BN¹¹⁺ at a bond length of 0.8, 3dσ state: a lower bound for an excited state, by cutting at its nodes

An electron moves around two fixed nuclei on the z axis: A, of charge 7, at z = −0.4, and B, of charge 5, at z = 0.4. Its distances are a from A and b from B. In atomic units, without the constant Coulomb energy between A and B,
  H = −∇²/2 + V, with V = −7/a − 5/b.
Use the prolate spheroidal coordinates λ = 5(a + b)/4 and μ = 5(a − b)/4, and let p = λ² − μ², so that λ ≥ 1, −1 ≤ μ ≤ 1 and V = 5μ/p − 30λ/p. The eigenfunctions with angular momentum 0 about the axis can be taken to be a function of λ times a function of μ. E is the energy of the one with no nodes in λ and two nodes in μ, named here by its united-atom limit. Numerically, E ≈ −10.8899 (computed). The task is to prove E ≥ −10.91 without a basis set.

On functions of λ and μ, 0.32p(H + 10.91) acts as the sum of
  L = −(λ² − 1)∂²/∂λ² − 2λ∂/∂λ + 3.4912λ² − 9.6λ and
  M = −(1 − μ²)∂²/∂μ² + 2μ∂/∂μ + 1.6μ − 3.4912μ².
Let F be L's eigenvalue with no nodes, and G be M's with two nodes. If −10.91 is replaced by a higher energy, F + G falls, because p > 0, and it vanishes at E. So the claim is that F + G ≥ 0. Numerically F ≈ −4.3120 and G ≈ 4.3231, so the two lower bounds can afford to lose 0.0111 between them.

To bound an eigenvalue with n nodes, cut the range at any n points. Vanishing there is n conditions, so by the min–max principle the eigenvalue is at least the lowest of the pieces' own lowest eigenvalues, for functions that vanish at the cuts. Nothing is lost if the cuts are at the true nodes. By Barta's inequality, a piece's lowest eigenvalue is at least the infimum of w = Lφ/φ, or Mφ/φ, for any smooth φ that is positive inside it. Take φ to be exp(−S) times a factor that vanishes at the cuts, with separate coefficients in S on each piece. Each round works on one variable, and first tries moving its cuts, if any are free to move. If there are none, or that wins back too little of the loss, it adds a term instead. The terms to try are drawn at random from a short list, with some constants sized from the computed mean of λ. They are judged by the total over the pieces, since moving the cuts can share out a gain. Optimized values are only computed. The losses come from the printed numbers, as does the final percentage, which is rounded up.

λ needs no cut.
On λ ≥ 1, with φ = exp(−αλ),
  w = −α²(λ² − 1) + (2α − 9.6)λ + 3.4912λ².
The best choice is α ≈ 1.06, for which inf w ≈ −4.78.

First cut μ at the nodes of the united atom's spherical harmonic, μ = −0.58 and 0.58. With only μ in S, some piece has no bound (computed), so include μ² too.
On −1 ≤ μ ≤ −0.58, with φ = (−0.58 − μ) exp(−αμ − βμ²),
  w = 2β(1 − μ²) + (1.6 − 2α)μ − (4β + 3.4912)μ² − 2α(1 − μ²)/(−0.58 − μ) − 2μ/(−0.58 − μ) − 4βμ(1 − μ²)/(−0.58 − μ) − (1 − μ²)(α + 2βμ)².
The best choice is α ≈ 0.670 and β ≈ −0.175, for which inf w ≈ 1.71.
On −0.58 ≤ μ ≤ 0.58, with φ = (0.58 + μ)(0.58 − μ) exp(−αμ − βμ²),
  w = 2β(1 − μ²) + (1.6 − 2α)μ − (4β + 3.4912)μ² − (6μ² − 2)/((0.58 + μ)(0.58 − μ)) − 4αμ(1 − μ²)/((0.58 + μ)(0.58 − μ)) − 8βμ²(1 − μ²)/((0.58 + μ)(0.58 − μ)) − (1 − μ²)(α + 2βμ)².
The best choice is α ≈ 0.104 and β ≈ −0.115, for which inf w ≈ 5.68.
On 0.58 ≤ μ ≤ 1, with φ = (μ − 0.58) exp(−αμ − βμ²),
  w = 2β(1 − μ²) + (1.6 − 2α)μ − (4β + 3.4912)μ² + 2α(1 − μ²)/(μ − 0.58) + 2μ/(μ − 0.58) + 4βμ(1 − μ²)/(μ − 0.58) − (1 − μ²)(α + 2βμ)².
The best choice is α ≈ −0.794 and β ≈ −0.037, for which inf w ≈ 4.60.

Round 1. The bounds lose 0.47 on F and 2.6 on G, so work on G. The lowest piece is −1 ≤ μ ≤ −0.58. A piece's level rises as it shrinks, so adjust the cuts numerically, towards equal bounds. Rounded, the new cuts are at μ = −0.7016 and 0.5599, and inf w on the pieces is 4.3089, 4.3092 and 4.3090.

Round 2. The bounds lose 0.47 on F and 0.014 on G, so work on F. The best S is about 1.06λ, for which w is −4.24, −4.71, −4.14, 6.89 and 67.37 at λ = 1.1, 1.4, 2.1, 3.8 and 7.1. Try another term in S:
  term | inf w
  ln(λ) | −4.3646
  1/(2 + λ) | −4.3234
  1/(1 + λ) | −4.3448
  ln(1 + λ) | −4.3780
Keep 1/(2 + λ), so that S = αλ + β/(2 + λ).

Round 3. The bounds lose 0.011 on F and 0.014 on G, so work on G. An attempt to move the cuts gains little. The piece whose bound is furthest below its own computed level is −0.7016 ≤ μ ≤ 0.5599, where the best S is about 0.2632μ − 0.2555μ², for which w is 4.567, 4.333, 4.314, 4.334 and 4.331 at μ = −0.6, −0.4, −0.1, 0.2 and 0.5. Try another term in S:
  term | inf w on each piece
  μ⁶ | 4.3122, 4.3113, 4.3150
  1/(2 − μ) | 4.3127, 4.3239, 4.3150
  ln(2 + μ) | 4.3123, 4.3298, 4.3162
  ln(2 − μ) | 4.3127, 4.3248, 4.3152
  μ⁴ | 4.3124, 4.3104, 4.3156
Keep ln(2 + μ), which has the highest total, so that S = αμ + βμ² + γ ln(2 + μ).

Round 4. The bounds lose 0.011 on F and 0.011 on G, so work on F. The best S is about 1.7323λ + 7.4/(2 + λ), for which w is −4.309, −4.323, −4.298, −4.293 and −1.238 at λ = 1.1, 1.4, 2.1, 3.8 and 7.1. Try another term in S:
  term | inf w
  λ³ | not tried, as it would send w to −∞ for large λ
  ln(2 + λ) | −4.3170
  ln(λ) | −4.3133
  1/λ | −4.3131
Keep 1/λ, so that S = αλ + β/(2 + λ) + γ/λ.

Round 5. The bounds lose 0.0011 on F and 0.011 on G, so work on G. The lowest piece is −1 ≤ μ ≤ −0.7016. A piece's level rises as it shrinks, so adjust the cuts numerically, towards equal bounds. Rounded, the new cuts are at μ = −0.70192 and 0.56032, and inf w on the pieces is 4.3221, 4.3221 and 4.3221.

The bounds are now about −4.3131 and 4.3221, whose sum is safely positive. So it is enough to prove F ≥ −4.318 and G ≥ 4.318. On each piece, try subsets of the terms, and keep the fewest that leave room for rounding. Round their coefficients one at a time, optimizing the rest again. With these rounded coefficients, each piece's inequality is one for a polynomial on an interval, and is proved by Bernstein subdivision:
  λ ≥ 1: φ = exp(−S) with S = 1.714λ + 6.9/(2 + λ) + 0.05/λ gives w ≥ −4.318
  −1 ≤ μ ≤ −0.70192: φ = (−0.70192 − μ) exp(−S) with S = 1.37μ + 0.16μ² + 0.3 ln(2 + μ) gives w ≥ 4.318
  −0.70192 ≤ μ ≤ 0.56032: φ = (0.56032 − μ)(0.70192 + μ) exp(−S) with S = 0.393μ − 0.284μ² − 0.26 ln(2 + μ) gives w ≥ 4.318
  0.56032 ≤ μ ≤ 1: φ = (μ − 0.56032) exp(−S) with S = 1.534μ − 0.35μ² − 5 ln(2 + μ) gives w ≥ 4.318
Hence F + G ≥ 0, and E ≥ −10.91, which is within 0.19% of the computed E.